13 particles with the Coulomb repulsion 1/r in a periodic 3D cell

13 identical classical particles lie in a periodic cell of volume 13, which is the primitive cell of an fcc lattice. They and their images interact by v(r) = 1/r, in a uniform neutralizing background. Enclose e₀, the least value of the energy per particle e.

Bounds, including those on the frustration, are rounded outwards (lower ones down, upper ones up). Gaps come from the printed bounds.

The edges are 2.639, 2.639, 2.639, and the wave exp(2πik·x) with indices (n₁ n₂ n₃) has k² = q/13.932, where q = 3n₁² + 3n₂² + 3n₃² − 2n₁n₂ − 2n₁n₃ − 2n₂n₃. Take Ewald's split v = s + w with s = erfc(√π r)/r, and let a hat denote the Fourier transform. Then e = b + ½ Σ s(r) + ½ Σ m ŵ(k). The first sum is over a particle's partners and images, averaged over particles, and the second over k ≠ 0, with m = |Σ exp(2πik·x)|²/169. The constant is b = [−ŝ(0) − w(0)]/2 = −1.5. Both sums are nonnegative, and a particle's own images give 8.41×10⁻¹¹, so e₀ ≥ −1.5000.

A Bravais lattice fits if its reciprocal basis has integer indices with determinant ±13. The best found are:
basis | q | first three r (partners) | ½ Σ s | ½ Σ m ŵ | e, at most
(1 0 2) (2 −1 0) (1 3 1) | 11, 19, 19 | 0.974 (2), 1.015 (2), 1.055 (2) | 0.0373 | 0.0464 | −1.4163
(1 0 2) (1 −1 −1) (3 3 2) | 11, 11, 24 | 0.786 (2), 1.13 (2), 1.166 (2) | 0.0717 | 0.0721 | −1.3562
(1 −1 0) (2 3 2) (1 0 3) | 8, 19, 24 | 0.837 (2), 0.952 (2), 1.055 (2) | 0.0694 | 0.1000 | −1.330
(1 −1 0) (2 1 −1) (2 2 3) | 8, 20, 19 | 0.861 (2), 0.885 (2), 1.166 (2) | 0.0704 | 0.1004 | −1.329
The best of 304 numerical descents is lower by 0.0084. A particle's nearest partners average 0.77 at 0.97, 0.15 at 0.99, 1.23 at 1.01–1.03, 2.46 at 1.04–1.07, 1.69 at 1.10–1.12 and 1.38 at 1.13–1.15, and its verified energy gives e₀ ≤ −1.4247.

Following Delsarte and Yudin, move a function g(x) = Σ g_k cos(2πk·x)/13 from the first sum to the second. Both stay nonnegative if g lies below s summed over images and g_k ≥ −ŵ(k), and the bound rises by [g₀ − g(0)]/2. Linear programs find g, and Taylor bounds on boxes prove the inequality. Gaps are relative to the 0.0753 between b and the upper bound. Unused waves have g_k = 0, so their ½ Σ m ŵ is dropped, which is listed for the best trial on the same scale. The relaxed (dual) optimum can give an unused wave an impossible m ≤ −0.002, and the first with k² < 5.5 is named.
q up to | waves | lower bound | gap | dropped | violated | seconds
4 | 14 | −1.4816 | 76% | 54% | m(2 1 1) = −0.19 | 0.2
8 | 26 | −1.4739 | 65% | 48% | m(2 2 2) = −0.072 | 0.1
16 | 64 | −1.4609 | 48% | 18% | m(3 3 2) = −0.16 | 0.3
32 | 180 | −1.4415 | 22% | 0.13% | m(4 3 2) = −0.14 | 0.4
51 | 386 | −1.4385 | 18% | under 0.1% | m(5 5 2) = −0.011 | 1.1
68 | 608 | −1.4385 | 18% | under 0.1% | m(5 5 2) = −0.011 | 0.9
So −1.4385 ≤ e₀ ≤ −1.4247.

Some waves of the best certificate, with m averaged over those related by symmetry (uncertified; 0 means zero within the solvers' tolerance):
indices | number | q | k | ŵ | ŵ + g_k | m, relaxed | m, trial
(1 1 1) | 8 | 3 | 0.464 | 0.752 | 0.700 | 0 | 0.00050
(1 1 0) | 6 | 4 | 0.536 | 0.450 | 0.395 | 0 | 0.0001
(2 1 1) | 12 | 8 | 0.758 | 0.0913 | 0.0446 | 0 | 0.0075
(2 2 1) | 24 | 11 | 0.889 | 0.0337 | 0 | 0.0053 | 0.040
(2 2 2) | 8 | 12 | 0.928 | 0.0247 | 0 | 0.10 | 0.016
(2 2 0) | 6 | 16 | 1.072 | 0.00751 | 0 | 0.29 | 0.22
(3 2 2) | 24 | 19 | 1.168 | 0.00322 | 0 | 0.26 | 0.22
(3 2 1) | 24 | 20 | 1.198 | 0.00244 | 0 | 0.16 | 0.16
(3 3 2) | 24 | 24 | 1.313 | 0.000825 | 0.00024 | 0 | 0.022
Over all waves, and from unrounded values, the trial's ½ Σ (ŵ + g_k) m is 43% of the gap, with 15% from (2 1 1), and its pairs' s − g is the rest.

The infinite bcc crystal has e = −1.4442. This cell provably frustrates it, by between 0.0057 and 0.020 per particle.